Spin-polarized electrons in the n = 1 Landau level at ν = 1/5 with Thomas–Fermi repulsion: bounds in the thermodynamic limit

Spin-polarized electrons are restricted to the n = 1 Landau level of the infinite plane, at filling ν = 1/5. In units of the magnetic length ℓ and e²/ℓ, the potential's Fourier transform is 2πf(q)/q with f = q/(1/2 + q), the level's form factor is F(q) exp(−q²/4) with F = 1 − (1/2) q², and a uniform background cancels the q = 0 term. Bound e, the least energy per particle of a translation-invariant state.

Bounds are rounded outwards (lower ones down, upper ones up). Gaps come from the printed numbers.

A full level has the exchange energy −X, with X = ½∫ f F² exp(−q²/2) dq ≈ 0.245251 (rounded up), and uniform Hartree–Fock has e₀ = −νX ≈ −0.04905. Fourier components b_G of the local filling add Σ b_G² U(G)/(2ν), where U is the direct minus the exchange potential. These periodic states (the crystals are triangular), averaged over translations, bound e from above. Each shows its first shells with |b_G| > 0.002, with U at the unrounded G, and r collects the other shells and the rounding.
Stripes of wave number 1.2, G ≈ 1.20, 2.40, 3.60: e₀ + (5/2)·[2·0.187²·(−0.151) + 2·0.151²·(−0.102) + 2·0.101²·(−0.071) + r] ≤ −0.091, with r ≈ −0.0002.
Electron crystal, G ≈ 1.20, 2.09, 2.41: e₀ + (5/2)·[6·0.139²·(−0.151) + 6·0.067²·(−0.105) + 6·0.047²·(−0.102) + r] ≤ −0.10420, with r ≈ −0.0003754.
Two-electron bubbles, G ≈ 0.85, 1.48, 1.70: e₀ + (5/2)·[6·0.137²·(−0.055) + 6·0.053²·(−0.145) + 6·0.027²·(−0.126) + r] ≤ −0.077, with r ≈ −0.002.
Three-electron bubbles, G ≈ 0.70, 1.20, 1.39: e₀ + (5/2)·[6·0.136²·0.058 + 6·0.050²·(−0.151) + 6·0.023²·(−0.150) + r] ≤ −0.046, with r ≈ −0.0026.

The pair projector on relative angular momentum m has the Fourier transform 4π L_m(q²) exp(−q²/2), with Laguerre's L_m. A positive-definite interaction costs at least its Hartree energy less its self-energy, which for that projector is ν − (−1)^m per particle. Pairs with even m don't occur, so their energies can be changed freely, and the others can be lowered. So add any pair energies w_m with w_m ≤ 0 for odd m and P(q) = f F² + 2q Σ w_m L_m(q²) ≥ 0 for q ≥ 0. Then e ≥ −X − (4/5) Σ_even w_m + (6/5) Σ_odd w_m.
With w₀, …, w₄ = −0.1181, −0.0222, −0.0921, −0.0145, 0, Σ w_m L_m(x) = −0.2469 + 0.2499 x − 0.1356 x²/2! + 0.0145 x³/3!, at x = q². An exact root count shows P ≥ 0, with local minima of 6.2×10⁻⁵ at q ≈ 1.33 and 0.0037 at q ≈ 2.74. So e ≥ −0.245251 + (−4/5)·(−0.2102) + (6/5)·(−0.0367) ≥ −0.12114.
With w₀, …, w₆ = −0.1502, −0.0408, −0.107, −0.0237, −0.0069, −0.0018, 0, Σ w_m L_m(x) = −0.3304 + 0.3625 x − 0.2375 x²/2! + 0.0693 x³/3! − 0.0159 x⁴/4! + 0.0018 x⁵/5!, at x = q². An exact root count shows P ≥ 0, with local minima of 5.9×10⁻⁶ at q ≈ 1.24, 0.00094 at q ≈ 2.37 and 0.14 at q ≈ 3.65. So e ≥ −0.245251 + (−4/5)·(−0.2641) + (6/5)·(−0.0663) ≥ −0.11354.

The table gives nearly the best such bound, with w_m to six places, as more m are used, so its rows are separate certificates that can beat the more coarsely rounded working above. It also describes the dual optimum (uncertified): the rings where P = 0, which carry all its structure factor, and its pairs per particle in each channel, which would be 2/5 without correlations.
m ≤ | e ≥ | gap | first rings, q | pairs, m = 1, 3, … | time
0 | −0.24526 | 256% | – | – | 40 ms
2 | −0.24526 | 256% | – | – | 0.1 s
4 | −0.12105 | 31% | 1.32, 2.75 | 0, 0 | 0.1 s
6 | −0.11338 | 17% | 1.24, 2.38, 3.71 | 0, 0, 0 | 0.2 s
8 | −0.11243 | 15% | 1.22, 2.27, 3.38 | 0, 0, 0, 6×10⁻⁵ | 0.2 s
12 | −0.11243 | 15% | 1.22, 2.26, 3.37 | 0, 0, 0, 0.05 | 0.4 s
20 | −0.11219 | 14% | 1.21, 2.17, 2.67 | 0, 0, 0, 0.42 | 0.6 s
32 | −0.11215 | 14% | 1.20, 2.05, 2.41 | 0, 0, 0, 0.48 | 1 s
So −0.11215 ≤ e ≤ −0.10420, with the lower bound from the row m ≤ 32, whose own certificate isn't printed. Gaps are shares of e₀ − (−0.10420) = 0.05515, and include the trial state's error.

Other fillings, with m ≤ 20:
ν | e ≥ | e ≤ | best state tried
1/6 | −0.09929 | −0.09443 | electron crystal
1/4 | −0.12823 | −0.11469 | electron crystal
1/3 | −0.14716 | −0.12652 | electron crystal
2/5 | −0.15907 | −0.13922 | two-electron bubbles
1/2 | −0.17596 | −0.15615 | two-electron bubbles